First hole band in a continuum model of WSe₂/MoSe₂ at 3°

Take a moiré period of 6.3 nm and a mass of 0.43 mₑ, rounded so that a wave p = (h, j), in reciprocal vectors 60° apart, costs 118|p|² = 118(h² + hj + j²) meV. Summing over g = (1, 0), (−1, 1), (0, −1), and with illustrative couplings, one valley's holes see −22 Σ cos(g·r + 95°). K is (1/3, 1/3). With bands E₁(k) ≤ E₂(k) ≤ …, bound the first one's width W and the gap Δ = min E₂ − max E₁.

Bounds not marked as approximate are rounded outwards (lower ones down, upper ones up), scaled squared distances up and margins down. Percentages and bounds on W and Δ come from the printed numbers.

The potential is at least −59.9, so H ≥ 118|p|² − 59.9. Using that on the waves beyond a cutoff, in the Schur complement, gives a lower matrix to set against Ritz's. At Γ and ±K, combine each wave with its turns by 120°, which takes (1, 0) to (−1, 1), and by 240°, weighted by 1, ωᵐ and ω²ᵐ, with ω = exp(2πi/3). H conserves this rotation index m, and the waves with |p|² ≤ 1/3 give these small matrices:

k | m | diagonal entry | lowest level ≤ | with more waves
Γ | 0 | 0 | 0 | [−6.4, −6.3]
Γ | 1 | – | – | [105.5, 105.6]
Γ | 2 | – | – | [105.5, 105.6]
K | 0 | 118/3 − 22 cos 95° ≈ 41.25 | 41.3 | [40.1, 40.2]
K | 1 | 118/3 − 22 cos 215° ≈ 57.35 | 57.4 | [53.1, 53.2]
K | 2 | 118/3 − 22 cos 335° ≈ 19.39 | 19.4 | [15.4, 15.5]

Time reversal gives −K the levels of K, with m = 1 and 2 exchanged. In the whole zone |k| ≤ 1/√3, and one lower matrix serves for all levels below 100 if the omitted waves lie higher:

waves | omitted waves at least | upper − lower for E₁ and E₂ at the corners
13 | 118(√4 − 1/√3)² − 59.9 ≈ 179 | up to about 1.8
19 | 118(√7 − 1/√3)² − 59.9 ≈ 445 | up to about 0.011

The symmetry k → −k, the rotations and a mirror with complex conjugation leave 1/12 of the zone, a triangle with corners Γ = (0, 0), M = (1/2, 0) and K = (1/3, 1/3). Cut it into cells, and let μ ≤ E₁ be the lower matrix's least eigenvalue. For any point c, μ − 118|k − c|² is concave in k, so its least value at the corners bounds the whole cell. With rounded entries, four triangles give E₁ ≥ −6.5:

corners | μ there | c | 118 × squared distance to c | least difference
Γ, (1/4, 0), (1/12, 1/12) | −6.4, −0.1, −4.3 | (0.02, 0) | 0.1, 6.3, 2.0 | −6.5
(1/12, 1/12), (1/4, 0), (1/6, 1/6) | −4.3, −0.1, 1.9 | (1/12, 1/12) | 0, 2.5, 2.5 | −4.3
(1/6, 1/6), M, K | 1.9, 11.7, 15.4 | (0.17, 0.17) | 0.1, 9.7, 9.5 | 1.8
(1/4, 0), M, (1/6, 1/6) | −0.1, 11.7, 1.9 | (0.24, 0.02) | 0.1, 7.5, 2.0 | −0.2

From above, freeze each cell's lowest state at its centre. Its energy is convex in k, so the corners prove E₁ ≤ 20.1:

corners | frozen state's energy there
Γ, M, (1/6, 1/6) | −4.8, 19.6, 2.2
(1/6, 1/6), (1/3, 1/12), (1/4, 1/4) | 2.6, 7.8, 11.4
(1/4, 1/4), (1/3, 1/12), K | 11.1, 9.2, 20.1
(1/3, 1/12), M, K | 9.9, 13.3, 19.9

E₂ is bounded from below like E₁, after adding to the lower matrix a large multiple of the projector on the centre's lowest state, which has rank one. Conversely, E₁ ≤ −6.391 at Γ, E₁ ≥ 15.428 at K and E₂ ≤ 36.164 at M, so Δ ≤ 20.736 and W ≥ 21.819. The slack is the distance to that, as a share of it. Now bisect the worst cell repeatedly, each half keeping its parent's bound if that is better. Here the corner values and distances aren't rounded.

triangles, at most | min E₁ ≥ | max E₁ ≤ | min E₂ ≥ | W ≤ | slack | time
4 | −6.5 | 20.1 | 31.8 | 26.6 | 22% | 53 ms
16 | −6.43 | 15.78 | 36.03 | 22.21 | 1.8% | 0.2 s
64 | −6.427 | 15.436 | 36.157 | 21.863 | 0.20% | 0.7 s

So 21.819 ≤ W ≤ 21.863 and 20.721 ≤ Δ ≤ 20.736 meV. The band is isolated, with Δ/W ≥ 0.94, and has m = 0, 2 and 1 at Γ, K and −K.

As the amplitude varies from its 22 meV, these are the lowest state's m and the least margin by which it lies below the next:

amplitude | Γ | K | −K
2 | 0, by 116 | 2, by 2.0 | 1, by 2.0
6 | 0, by 112 | 2, by 6.1 | 1, by 6.1
20 | 0, by 105 | 2, by 22 | 1, by 22
60 | 0, by 122 | 2, by 74 | 1, by 74